Handy–Bessis bounds for the potential −40x⁴ on −1 < x < 1

A particle is held in −1 < x < 1 by hard walls, where ψ = 0. It has H = ½p² + V, with V = −40x⁴ and ħ = m = 1. Bound the lowest level, E₀.

Bounds, including derived ones, are rounded outwards (lower ones down, upper ones up). Widths and widening factors come from the printed numbers.

The lowest state has no node, so μₜ = ∫xᵗψ dx are the moments of a positive measure. For a test function h, (H − E)h = R with
  R = −0.5h″ + (−40x⁴ − E)h.
At E = E₀, ∫Rψ dx = −σh(−1) − σh(1), where σ = 0.5|ψ′| at x = 1. Taking h = xᵗ for even t gives
  −40μₜ₊₄ − Eμₜ − 0.5t(t − 1)μₜ₋₂ + 2σ = 0
With μ₀ = 1, in terms of E, μ₂ and μ₄,
  σ = 0.5E + 20μ₄
  μ₆ = −0.025 + 0.025E − 0.025Eμ₂ + μ₄
  μ₈ = 0.025E − 0.15μ₂ + μ₄ − 0.025Eμ₄
  μ₁₀ = (41E − E² + E²μ₂ + 1000μ₄ − 40Eμ₄)/1600
  μ₁₂ = (28 + 12E − E² + 34Eμ₂ + 480μ₄ − 40Eμ₄ + E²μ₄)/1600

Their Hankel matrix must be positive, also when weighted by 1 − x². For instance,
  μ₂μ₆ − μ₄² = −0.025μ₂ + 0.025Eμ₂ − 0.025Eμ₂² + μ₂μ₄ − μ₄² ≥ 0
  μ₄μ₈ − μ₆² = (−1 + 2E − E² − 2Eμ₂ + 2E²μ₂ + 80μ₄ − 40Eμ₄ − E²μ₂² − 240μ₂μ₄ + 80Eμ₂μ₄ − 40Eμ₄²)/1600 ≥ 0
Where that fails, some h has R > 0 and is not negative at a wall, which the integral above forbids at E₀. At E = −5,
  h = −x⁶ + 0.8x² + 0.21
  h″ = −30x⁴ + 1.6
  R = 40x¹⁰ − 37x⁶ + 6.6x⁴ + 4x² + 0.25
R is positive for −1 < x < 1, with minimum 0.11 at x ≈ ±0.796. As h > 0 too, the local energy E + R/h exceeds E, and E₀ > −5 (Barta).
At E = −2.56,
  h = −x¹⁴ + 3.6x¹² − 3.5x¹⁰ + 0.85x⁸ − 1.03x⁶ + 0.312x⁴ + 0.5493x² + 0.21876
  h″ = −182x¹² + 475.2x¹⁰ − 315x⁸ + 47.6x⁶ − 30.9x⁴ + 3.744x² + 1.0986
  R = 40x¹⁸ − 144x¹⁶ + 137.44x¹⁴ + 66.216x¹² − 205.36x¹⁰ + 147.196x⁸ − 48.4088x⁶ + 7.49832x⁴ − 0.465792x² + 0.0107256
R is positive for −1 < x < 1, with minimum 8.9×10⁻⁴ at x ≈ ±0.811. Also h > 0, so E₀ > −2.56.
At E = −1,
  h = −x⁸ + 2.1x⁶ − 0.7x⁴ − 0.23x² − 0.16
  h″ = −56x⁶ + 63x⁴ − 8.4x² − 0.46
  R = 40x¹² − 84x¹⁰ + 27x⁸ + 39.3x⁶ − 25.8x⁴ + 3.97x² + 0.07
R is positive for −1 < x < 1, with minimum 0.021 at x ≈ ±0.595. Here h(1) = 0.01, and h changes sign at x ≈ ±0.993. Kept only where h < 0, so that hR < 0, the test function is a trial state of energy below E, so E₀ < −1.
At E = −2.43,
  h = −x¹⁰ + 1.7x⁸ − 0.17x⁶ − 0.05x⁴ − 0.345x² − 0.1348
  h″ = −90x⁸ + 95.2x⁶ − 5.1x⁴ − 0.6x² − 0.69
  R = 40x¹⁴ − 68x¹² + 4.37x¹⁰ + 51.131x⁸ − 34.2131x⁶ + 7.8205x⁴ − 0.53835x² + 0.017436
R is positive for −1 < x < 1, with minimum 0.0029 at x ≈ ±0.659. Here h(1) = 0.0002, and h changes sign just inside the walls, so E₀ < −2.43.
The table has the best bounds found as more moments are used, each with an exactly checked h. Diagonalization guides the search for E. The interval's width is relative to the first excitation energy, E₁ − E₀ ≈ 0.737.

moments up to | largest parity block | E₀ | width | seconds
x⁴ | 2 | ≥ −40.25 | — | 0.04
x⁶ | 2 | ≥ −22.76 | — | 0.05
x⁸ | 3 | [−6.36, 1.22] | 10 | 0.07
x¹⁰ | 3 | [−4.03, 0.47] | 6.1 | 0.05
x¹² | 4 | [−3.51, −1.42] | 2.8 | 0.06
x¹⁴ | 4 | [−2.64, −2.46] | 0.24 | 0.06
x¹⁶ | 5 | [−2.64, −2.46] | 0.24 | 0.06
x²⁰ | 6 | [−2.5317, −2.5296] | 0.0028 | 0.09
x²⁴ | 7 | [−2.53100, −2.53085] | 2.0×10⁻⁴ | 0.09
x²⁸ | 8 | [−2.5309343, −2.5309291] | 7.1×10⁻⁶ | 0.1
x³² | 9 | [−2.530931391, −2.530931340] | 6.9×10⁻⁸ | 0.1

With moments up to x¹⁴: leaving out the matrix weighted by 1 − x² widens the interval to [−3.62, −2.46], by a factor of 6.4.

Let E* be the lowest level for odd states. With test functions x h,
  R = −0.5h″ − x⁻¹h′ + (−40x⁴ − E)h
  −40μₜ₊₄ − Eμₜ − 0.5t(t + 1)μₜ₋₂ + 2σ = 0
  σ = 0.5E + 20μ₄
  μ₆ = −0.075 + 0.025E − 0.025Eμ₂ + μ₄
  μ₈ = 0.025E − 0.25μ₂ + μ₄ − 0.025Eμ₄
At E = −2,
  h = x¹⁰ − 3.2x⁶ + 1.1x⁴ + 0.25x² + 0.8504
  h′ = 10x⁹ − 19.2x⁵ + 4.4x³ + 0.5x
  h″ = 90x⁸ − 96x⁴ + 13.2x² + 0.5
  R = −40x¹⁴ + 130x¹⁰ − 99x⁸ − 16.4x⁶ + 35.384x⁴ − 10.5x² + 0.9508
R is positive for −1 < x < 1, with minimum 0.0049 at x ≈ ±0.779. Also h > 0, so E* > −2.
At E = −1.66,
  h = −x¹⁰ + x⁸ + 0.87x⁶ − 0.334x² − 0.5358
  h′ = −10x⁹ + 8x⁷ + 5.22x⁵ − 0.668x
  h″ = −90x⁸ + 56x⁶ + 26.1x⁴ − 0.668
  R = 40x¹⁴ − 40x¹² − 36.46x¹⁰ + 56.66x⁸ − 21.1958x⁶ + 3.162x⁴ − 0.55444x² + 0.112572
R is positive for −1 < x < 1, with minimum 0.0039 at x ≈ ±0.896. Here h(1) = 0.0002, and h changes sign just inside the walls, so E* < −1.66.
Moments up to x³² put E* in [−1.794260971, −1.794260938], and E* − E₀ in [0.736670369, 0.736670453].